A quantum Hall bilayer at total filling 2/5 of a Landau level that is 75% n = 1 and 25% n = 0, with Yukawa repulsion

Spin-polarized electrons, half in each of two infinite planes, are confined to a Landau level that is 75% n = 1 and 25% n = 0, at total filling ν = 2/5, with no tunnelling. Lengths are in magnetic lengths ℓ, and energies in e²/ℓ. The pair potential is v(r) = exp(−0.6r)/r, with transform v̂(k) = 2π/√(k² + 0.36). The level's form factor is F = 1 − (3/8)x, with x = k². Between the layers it is v_o = v(√(r² + d²)), for separations d = 0.4, 1 and 4. We bound ε, the least interaction energy per particle less the uniform mean field, in this projected model.

Bounds are rounded outwards: lower ones and their terms down, and upper ones (the trial states' energies) up. Gaps and percentages come from the printed numbers.

A particle has on average aₘ ≥ 0 partners of relative angular momentum m in its own layer, and bₘ ≥ 0 in the other. The guiding centres Rⱼ have three nonnegative structure factors s = ⟨|Σⱼσⱼ exp(ik·Rⱼ)|²⟩/N, averaged over angles. In s₊, σ = 1 and the mean density's peak is removed; in s₋, σ = ±1 by layer; and in sₓ, σ flips the layer. With [f] = ∫s f exp(−x/2) dx, x = k² and Laguerre's Lₘ(x),

aₘ = 2/5 − 2(−1)ᵐ + ([Lₘ]₊ + [Lₘ]₋)/2, bₘ = 2/5 + ([Lₘ]₊ − [Lₘ]₋)/2, [Lₘ]ₓ = (−1)ᵐ(2 − bₘ).

The last relation holds because swapping a pair's labels is, by the statistics, swapping its positions. Likewise aₘ = 0 for even m. With U_± = F²(v̂ ± v̂_o)/(8π), ε = ε₀ + ([U₊]₊ + [U₋]₋)/2, where ε₀ = −½∫(U₊ + U₋) exp(−x/2) dx = −0.23981, rounded down. Since s ≥ 0, any W ≤ U has [W] ≤ [U], and any Y ≥ 0 has [Y] ≥ 0. A certificate is a W whose moment the constraints bound from below. Interval arithmetic proves each inequality for all x > 0.

d = 0.4.
W₊ = 0.0515L₀ + 0.018L₁ + 0.032L₂ + 0.0035L₃ = 0.105 − 0.0925x + 0.0425x²/2 − 0.0035x³/6 ≤ U₊
W₋ = 0.0425L₀ + 0.018L₁ + 0.02L₂ + 0.0025L₃ = 0.083 − 0.0655x + 0.0275x²/2 − 0.0025x³/6 ≤ U₋

x | 0.5 | 1.2 | 2 | 3 | 4 | 6.8 | 12.4
U₊ | 0.3008 | 0.0973 | 0.0157 | 0.0032 | 0.0429 | 0.3014 | 1.156
W₊ | 0.0640 | 0.0236 | 0.0003 | 0.0030 | 0.0377 | 0.2752 | 1.113
U₋ | 0.0552 | 0.0238 | 0.0047 | 0.0011 | 0.0169 | 0.1475 | 0.7090
W₋ | 0.0536 | 0.0235 | 0.0037 | −0.0010 | 0.0143 | 0.1424 | 0.5906

So [W₊]₊ + [W₋]₋ = 0.208 − 0.21ν + 0.009b₀ + 0.036a₁ + 0.012b₂ + 0.006a₃ + 0.001b₃, and ε ≥ −0.23981 + 0.06200 = −0.17781.

d = 1.
W₊ = 0.081L₀ + 0.035L₁ + 0.035L₂ + 0.0055L₃ = 0.1565 − 0.1215x + 0.0515x²/2 − 0.0055x³/6 ≤ U₊
W₋ = 0.076L₀ + 0.035L₁ + 0.033L₂ + 0.0055L₃ = 0.1495 − 0.1175x + 0.0495x²/2 − 0.0055x³/6 ≤ U₋
Y = 0.001L₀ ≥ 0

x | 0.5 | 1 | 1.4 | 2.4 | 4 | 7.3 | 8.7 | 15
U₊ | 0.2484 | 0.1098 | 0.0538 | 0.0018 | 0.0336 | 0.2898 | 0.4461 | 1.392
W₊ | 0.1021 | 0.0598 | 0.0344 | 0.0005 | 0.0238 | 0.2852 | 0.4448 | 1.034
U₋ | 0.1076 | 0.0577 | 0.0312 | 0.0012 | 0.0262 | 0.2556 | 0.4042 | 1.337
W₋ | 0.0968 | 0.0558 | 0.0310 | −0.0026 | 0.0168 | 0.2541 | 0.3969 | 0.8620
Y | 0.0010 | 0.0010 | 0.0010 | 0.0010 | 0.0010 | 0.0010 | 0.0010 | 0.0010

So [W₊]₊ + [W₋]₋ − [Y]ₓ = 0.286 − 0.313ν + 0.006b₀ + 0.07a₁ + 0.002b₂ + 0.011a₃, and ε ≥ −0.23981 + 0.08040 = −0.15941.

d = 4.
W₊ = 0.094L₀ + 0.045L₁ + 0.0385L₂ + 0.0075L₃ = 0.185 − 0.1445x + 0.061x²/2 − 0.0075x³/6 ≤ U₊
W₋ = 0.095L₀ + 0.045L₁ + 0.0385L₂ + 0.0075L₃ = 0.186 − 0.1445x + 0.061x²/2 − 0.0075x³/6 ≤ U₋
Y = 0.001L₀ ≥ 0

x | 0.5 | 1 | 1.8 | 4 | 7.5 | 7.7 | 10 | 15
U₊ | 0.1823 | 0.0845 | 0.0180 | 0.0299 | 0.2929 | 0.3137 | 0.5874 | 1.364
W₊ | 0.1202 | 0.0698 | 0.0164 | 0.0150 | 0.2895 | 0.3100 | 0.5400 | 0.6613
U₋ | 0.1736 | 0.0830 | 0.0179 | 0.0299 | 0.2929 | 0.3137 | 0.5874 | 1.364
W₋ | 0.1212 | 0.0708 | 0.0174 | 0.0160 | 0.2905 | 0.3110 | 0.5410 | 0.6623
Y | 0.0010 | 0.0010 | 0.0010 | 0.0010 | 0.0010 | 0.0010 | 0.0010 | 0.0010

So [W₊]₊ + [W₋]₋ − [Y]ₓ = 0.32 − 0.37ν + 0.09a₁ + 0.015a₃, and ε ≥ −0.23981 + 0.08600 = −0.15381.

Upper bounds come from Hartree–Fock states. In a coherent one every electron is in the layers' even superposition, and in a staggered one each layer has its own shifted copy of the pattern. One crystal with nearly the same aₘ as another is left out.

State | d = 0.4 | d = 1 | d = 4
coherent uniform occupation | −0.0779 | −0.0646 | −0.0494
coherent stripes | −0.1328 (period 4.3) | −0.1111 (period 4.3) | −0.0820 (period 4.3)
coherent triangular Wigner crystal | −0.1411 | −0.1181 | −0.0873
coherent triangular crystal of 2-particle bubbles | −0.1305 | −0.1096 | −0.0802
coherent triangular crystal of 3-particle bubbles | −0.1101 | −0.0928 | −0.0681
staggered stripes | −0.1269 (period 8) | −0.1127 (period 5.4) | −0.1105 (period 4.8)
staggered triangular Wigner crystal | −0.1372 | −0.1340 | −0.1313
staggered square Wigner crystal | −0.1439 | −0.1359 | −0.1291
staggered square crystal of 2-particle bubbles | −0.1197 | −0.0971 | –

Optimized lower bounds follow, first from the pair constraints up to a given m, and last with one group of them left out.

Constraints | d = 0.4 | d = 1 | d = 4 | Time
s ≥ 0 alone | −0.2399 | −0.2399 | −0.2399 | –
m ≤ 1 | −0.2392 | −0.2390 | −0.2389 | 0.1 s
m ≤ 3 | −0.1760 | −0.1573 | −0.1511 | 0.1 s
m ≤ 5 | −0.1760 | −0.1541 | −0.1425 | 0.2 s
m ≤ 7 | −0.1758 | −0.1541 | −0.1413 | 0.3 s
m ≤ 11 | −0.1751 | −0.1537 | −0.1413 | 0.4 s
m ≤ 15 | −0.1748 | −0.1533 | −0.1412 | 0.7 s
m ≤ 19 | −0.1747 | −0.1532 | −0.1410 | 0.8 s
m ≤ 19 without the statistics' zeros | −0.1748 | −0.1533 | −0.1412 | –
m ≤ 18 without aₘ ≥ 0 | −0.1968 | −0.1934 | −0.1924 | –
m ≤ 19 without bₘ ≥ 0 | −0.1850 | −0.1562 | −0.1411 | –
m ≤ 19 without sₓ ≥ 0 | −0.1748 | −0.1533 | −0.1410 | –

With gaps relative to the best trial energy:
At d = 0.4, −0.1747 ≤ ε ≤ −0.1439 (21%).
At d = 1, −0.1532 ≤ ε ≤ −0.1359 (13%).
At d = 4, −0.1410 ≤ ε ≤ −0.1313 (7.4%).

The first amplitudes at the relaxations' optima are uncertified, and 0 means under 0.0005.

m | 0 | 1 | 2 | 3 | 4 | 5 | 6 | 7
pseudopotential Vₘ in a layer | 0.310 | 0.173 | 0.144 | 0.0639 | 0.0381 | 0.0251 | 0.0175 | 0.0127
d = 0.4, Vₘ across | 0.221 | 0.136 | 0.101 | 0.0582 | 0.0363 | 0.0242 | 0.0170 | 0.0124
d = 0.4, aₘ | 0 | 0 | 0 | 0 | 0 | 2.00 | 0 | 0
d = 0.4, bₘ | 0 | 0.20 | 0 | 0 | 3.43 | 0.84 | 0 | 0
d = 1, Vₘ across | 0.135 | 0.0910 | 0.0652 | 0.0437 | 0.0297 | 0.0208 | 0.0151 | 0.0112
d = 1, aₘ | 0 | 0 | 0 | 0 | 0 | 0 | 0 | 3.66
d = 1, bₘ | 0 | 0.32 | 0 | 0.26 | 3.35 | 0.32 | 0 | 0
d = 4, Vₘ across | 0.0135 | 0.0108 | 0.00872 | 0.00704 | 0.00572 | 0.00466 | 0.00383 | 0.00316
d = 4, aₘ | 0 | 0 | 0 | 0 | 0 | 0 | 0 | 0.84
d = 4, bₘ | 0 | 0 | 1.04 | 2.03 | 0 | 0 | 0 | 0